Band minimum with anisotropic spin–orbit coupling, in an oblique lattice with plane group p2

A spin-½ particle in the infinite plane has H = p² + 0.6 p₁σy − 0.3 p₂σx + V, where p₁ and p₂ are the components of −i∇ along ∇x and across it (on the side of ∇y), and

V = −0.6 C₁ − 0.6 C₂
C₁ = cos x
C₂ = cos(2x − y)

The coordinates are the phases bᵢ·r of the cell's reciprocal basis, so ∇² = ∂x² + 0.5∂x∂y + 2∂y², with energies in units of ħ²b₁²/2m. Reciprocal vectors G = (h, j) have integer entries, and |G|² = h² + 0.5hj + 2j². Bound its least energy E₁ over all Bloch vectors. Γ is the point k = 0.

Bounds are rounded outwards (lower ones down, upper ones up), and squared distances are rounded up. Percentages come from the printed numbers.

Term by term, V ≥ v = −(0.6×1 + 0.6×1) = −1.2. First bound E₀, the least energy of p² + V, whose eigenfunction is positive and so fully symmetric.

function | t = p² | mean square
f₁ = 1 | 0 | 1
f₂ = cos x | 1 | 1/2
f₃ = cos(x − y) | 2.5 | 1/2
f₄ = cos 2x | 4 | 1/2
f₅ = cos(2x − y) | 5 | 1/2
f₆ = cos(3x − y) | 9.5 | 1/2

C₁f₁ = f₂
C₂f₁ = f₅
Vf₁ = −0.6 f₂ − 0.6 f₅
C₁f₂ = (1/2) f₁ + (1/2) f₄
C₂f₂ = (1/2) f₃ + (1/2) f₆
Vf₂ = −0.3 f₁ − 0.3 f₃ − 0.3 f₄ − 0.3 f₆

Orthogonal to f₁ and f₂, p² + V ≥ t + v ≥ 2 − 1.2 = 0.8. So E = −0.208 is a lower bound if the Schur complement of p² + V − E on f₁ and f₂ is nonnegative. Each other function lowers that by at most the product of its couplings over t + v − E, which leaves [[a, b], [b, c]], with
a = 0.208 − 0.18/4.008 ≥ 0.163
c = 0.604 − 0.045/1.508 − 0.045/3.008 − 0.045/8.508 ≥ 0.5539
b = −0.3
As a > 0 and ac ≥ b², E₀ ≥ −0.208. From above, f₁ + u f₂ has energy (−0.6 u + 0.5 u²)/(1 + 0.5 u²), and u = 0.52 gives E₀ ≤ −0.155. More functions give −0.19686 ≤ E₀ ≤ −0.19685.

Without V the least energy is min [p² − 0.6 |p|] = −0.09, so E₁ ≥ −1.2900. Multiplying the minimizing spinor plane wave by that eigenfunction gives E₁ ≤ E₀ − 0.09 ≤ −0.2868. Completing squares, H = (p₁ + 0.3σy)² + (p₂ − 0.15σx)² − 0.1125 + V. A gauge field, even a matrix one, can't bring the kinetic energy below that of the spinor's modulus, so this diamagnetic inequality gives E₁ ≥ E₀ − 0.1125 ≥ −0.3094. Or give a share s of p² to the spin terms and the rest to V, and add the two parts' least energies. These rows include the best of s = 0.1, 0.2, …, 0.9:

s | spin part ≥ | lattice part ≥ | E₁ ≥
0.3 | −0.3000 | −0.2624 | −0.5624
0.5 | −0.1800 | −0.3342 | −0.5142
0.7 | −0.1286 | −0.4567 | −0.5853

V's symmetries, with the spin turned to match, and time reversal leave 1/2 of the zone, a polygon with corners (4/31, −16/31), (−4/31, 16/31), (19/31, −14/31), (12/31, 14/31) and (12/31, −17/31). Keep 138 spinor waves, and use H ≥ p² − 0.6 |p| − 1.2 on the rest, with |p| ≥ |G| − max |k|, in a Schur complement at energy 0.7, to get a lower matrix. Cut the domain into cells, and let μ be the lower matrix's least eigenvalue at k, which is at most the lowest band there. For any point c, μ − |k − c|² is concave in k, so its least value at the corners bounds the whole cell. With rounded entries, eight triangles give E₁ ≥ −0.3188:

corners | μ there | c | squared distance to c | least difference
(0, 0), (−4/31, 16/31), (12/31, 14/31) | −0.2471, 0.0123, −0.0258 | (0.13, 0.15) | 0.0717, 0.2878, 0.2869 | −0.3188
(4/31, −16/31), (0, 0), (8/31, −1/31) | 0.0123, −0.2471, −0.2857 | (0.21, −0.13) | 0.3204, 0.0643, 0.0238 | −0.3114
(4/31, −16/31), (19/31, −14/31), (8/31, −1/31) | 0.0123, −0.0258, −0.2857 | (0.23, −0.14) | 0.3122, 0.2812, 0.0256 | −0.3113
(4/31, −16/31), (19/31, −14/31), (12/31, −17/31) | 0.0123, −0.0258, −0.0258 | (0.41, −0.48) | 0.0867, 0.0457, 0.0107 | −0.0744
(8/31, −1/31), (0, 0), (6/31, 7/31) | −0.2857, −0.2471, −0.2411 | (0.21, 0.05) | 0.0139, 0.0544, 0.0607 | −0.3018
(8/31, −1/31), (6/31, 7/31), (12/31, 14/31) | −0.2857, −0.2411, −0.0258 | (0.29, 0.09) | 0.0329, 0.0397, 0.2886 | −0.3186
(8/31, −1/31), (1/2, 0), (12/31, 14/31) | −0.2857, −0.2674, −0.0258 | (0.29, 0.09) | 0.0329, 0.0509, 0.2886 | −0.3186
(8/31, −1/31), (19/31, −14/31), (1/2, 0) | −0.2857, −0.0258, −0.2674 | (0.38, −0.09) | 0.0181, 0.2737, 0.0360 | −0.3038

Ritz's value at about (0.298, 0.010), found by the bisection below, gives E₁ ≤ −0.287322. The slack is the distance to the best upper bound, as a share of E₀ − E₁ ≈ 0.0905. Now bisect the worst cell repeatedly, each half keeping its parent's bound if that is better. Here the corner values and distances aren't rounded.

method | E₁ ≥ | slack | time
diamagnetic | −0.3094 | 24% | –
sharing, s = 0.5 | −0.5142 | 251% | –
three triangles | −0.5318 | 270% | 31 ms
eight triangles | −0.3175 | 33% | 0.1 s
30 triangles | −0.2937 | 7.0% | 0.5 s
120 triangles | −0.287349 | 0.030% | 2.0 s

So −0.287349 ≤ E₁ ≤ −0.287322. At Γ the band is at least −0.2471, so the minimum isn't there. The spin terms gain between 1.00 and 1.01 times what they do without V. At other couplings:

spin–orbit terms times | E₀ − E₁ | without V | a near-best k
0.5 | [0.0226, 0.0227] | 0.0225 | (0.15, 0.0007)
1 | [0.0904, 0.0905] | 0.0900 | (0.30, 0.01)
1.5 | [0.2174, 0.2175] | 0.2025 | (0.47, 0.10)